The one-dimensional soft-Coulomb model of [Li–He]⁺

Four electrons on a continuous line repel by w(r) = 1/√(r² + 1), in atomic units. Fixed nuclei of charges 3 and 2 at x = −2 and 2 attract each with v(x) = −3/√((x + 2)² + 1) − 2/√((x − 2)² + 1). E is the lowest singlet, and E′ the lowest triplet. Nuclear repulsion is not included.

Bounds, including those on v, orbital energies and Onsager's cost, are rounded outwards (lower ones down, upper ones up). Gaps and the percentage recovered come from the printed numbers.

Cutting the line at ±14 with Neumann conditions can only lower E, and v ≥ −0.374 outside. With one, two, three or four electrons out there, their repulsion dropped and the rest bounded as below, the energy is at least −6.623 − 0.374 = −6.997, −4.955 − 2 × 0.374 = −5.703, −2.846 − 3 × 0.374 = −3.968 or −4 × 0.374 = −1.496. So a lower bound for |x| < 14 holds on the whole line, up to −6.997.

At the nuclei, v(−2) = −3 − 2/√17 = −3.485 and v(2) = −3/√17 − 2 = −2.728. Inside the cuts, orbitals 1 to 6 have energies of at least −2.846, −2.284, −1.891, −1.453, −1.115, −0.859. Dropping w gives E ≥ −2 × 2.846 − 2 × 2.284 = −10.260.

Onsager: w is positive definite, so the four electrons with countercharges 1.9 and 1.4 at −2 and 2 have energy ≥ 0, self-terms included. In place of their repulsion, v becomes −1.1/√((x + 2)² + 1) − 0.6/√((x − 2)² + 1), at a cost of ½(4 + 1.9² + 1.4²)w(0) + 2.66w(4) ≤ 5.431. The new levels inside the cuts give E ≥ −2 × 0.913 − 2 × 0.640 − 5.431 = −8.537, recovering 65% of w's effect (about 2.65).

A preliminary trial state gives E ≤ −7.6. Bazley's inequality w ≥ P[P(w + c)⁻¹P]⁻¹P − c holds for any projection P and shift c > 0. If P keeps the orbital products with energy under the cutoff −7.6 + 6c, all others stay at or above −7.6, and a finite matrix gives the bound. Projected singly, the pairs in the orbitals (1,1,2,2), even or odd under exchange, would trade means for harmonic means:
pair | number | ⟨w⟩ | 1/⟨1/(w + 0.02)⟩ − 0.02
(1,1) even | 1 | 0.780 | 0.721
(1,2) odd | 3 | 0.340 − 0.021 ≈ 0.319 | 0.285
(1,2) even | 1 | 0.340 + 0.021 ≈ 0.361 | 0.300
(2,2) even | 1 | 0.687 | 0.568
First order is about −10.260 + 0.780 + 3 × 0.319 + 0.361 + 0.687 ≈ −7.475. The cutoff −7.48 keeps 70 singlets and gives −7.629. The best trial state's main configurations in the first eight orbitals have these uncertified weights.
orbitals | energy | in that matrix's lowest state | in the best trial state
(1,1,2,2) | −2 × 2.846 − 2 × 2.284 = −10.260 | 0.8623 | 0.8595
(1,1,2,3) | −2 × 2.846 − 2.284 − 1.891 = −9.867 | 0.0554 | 0.0538
(1,1,2,4) | −2 × 2.846 − 2.284 − 1.453 = −9.429 | 0.0382 | 0.0383
(1,2,2,3) | −2.846 − 2 × 2.284 − 1.891 = −9.305 | 0.0233 | 0.0222
(1,1,2,5) | −2 × 2.846 − 2.284 − 1.115 = −9.091 | 0.0071 | 0.0073
(1,2,2,4) | −2.846 − 2 × 2.284 − 1.453 = −8.867 | 0.0046 | 0.0054
(1,1,2,6) | −2 × 2.846 − 2.284 − 0.859 = −8.835 | 0.0024 | 0.0028
all others | – | 0.0067 | 0.0107

Rayleigh–Ritz with walls at ±14 gives upper bounds, and gaps are relative to w's effect, 2.65.
c | cutoff | Neumann states | lower | upper | gap | time
0.02 | −7.48 | 70 | −7.629 | −7.604 | 0.94% | 60 ms
0.15 | −6.7 | 178 | −7.618 | −7.607 | 0.42% | 90 ms
0.3 | −5.8 | 477 | −7.6126 | −7.6078 | 0.18% | 0.21 s
0.5 | −4.6 | 1380 | −7.6103 | −7.6083 | 0.075% | 1.1 s
With fewer states, Neumann cuts at ±4 give −7.735 inside but only −8.368 outside, and walls there give −7.470. Neumann cuts at ±6 give −7.612 inside and −7.597 outside, and walls there give −7.606. Altogether −7.6103 ≤ E ≤ −7.6083.

The same method encloses the other state.
state | bound without w (inside the cuts) | main orbitals and weight | lower | upper | minus E
lowest triplet | −9.867 | (1,1,2,3), 75% | −7.2258 | −7.2208 | [0.3825, 0.3895]

Moving the two nuclei gives:
distance | nuclear repulsion | that plus E | E′ − E
3 | 6w(3) = 1.8974 | [−6.1373, −6.1326] | [0.4144, 0.4274]
3.5 | 6w(3.5) = 1.6483 | [−6.1541, −6.1495] | [0.3965, 0.4094]
4 | 6w(4) = 1.45521 | [−6.1551, −6.1530] | [0.3825, 0.3895]
4.5 | 6w(4.5) = 1.3016 | [−6.1558, −6.1509] | [0.3672, 0.3803]
5.5 | 6w(5.5) = 1.0733 | [−6.1502, −6.1449] | [0.3590, 0.3728]
So along this path the total has a local minimum between 3 and 5.5.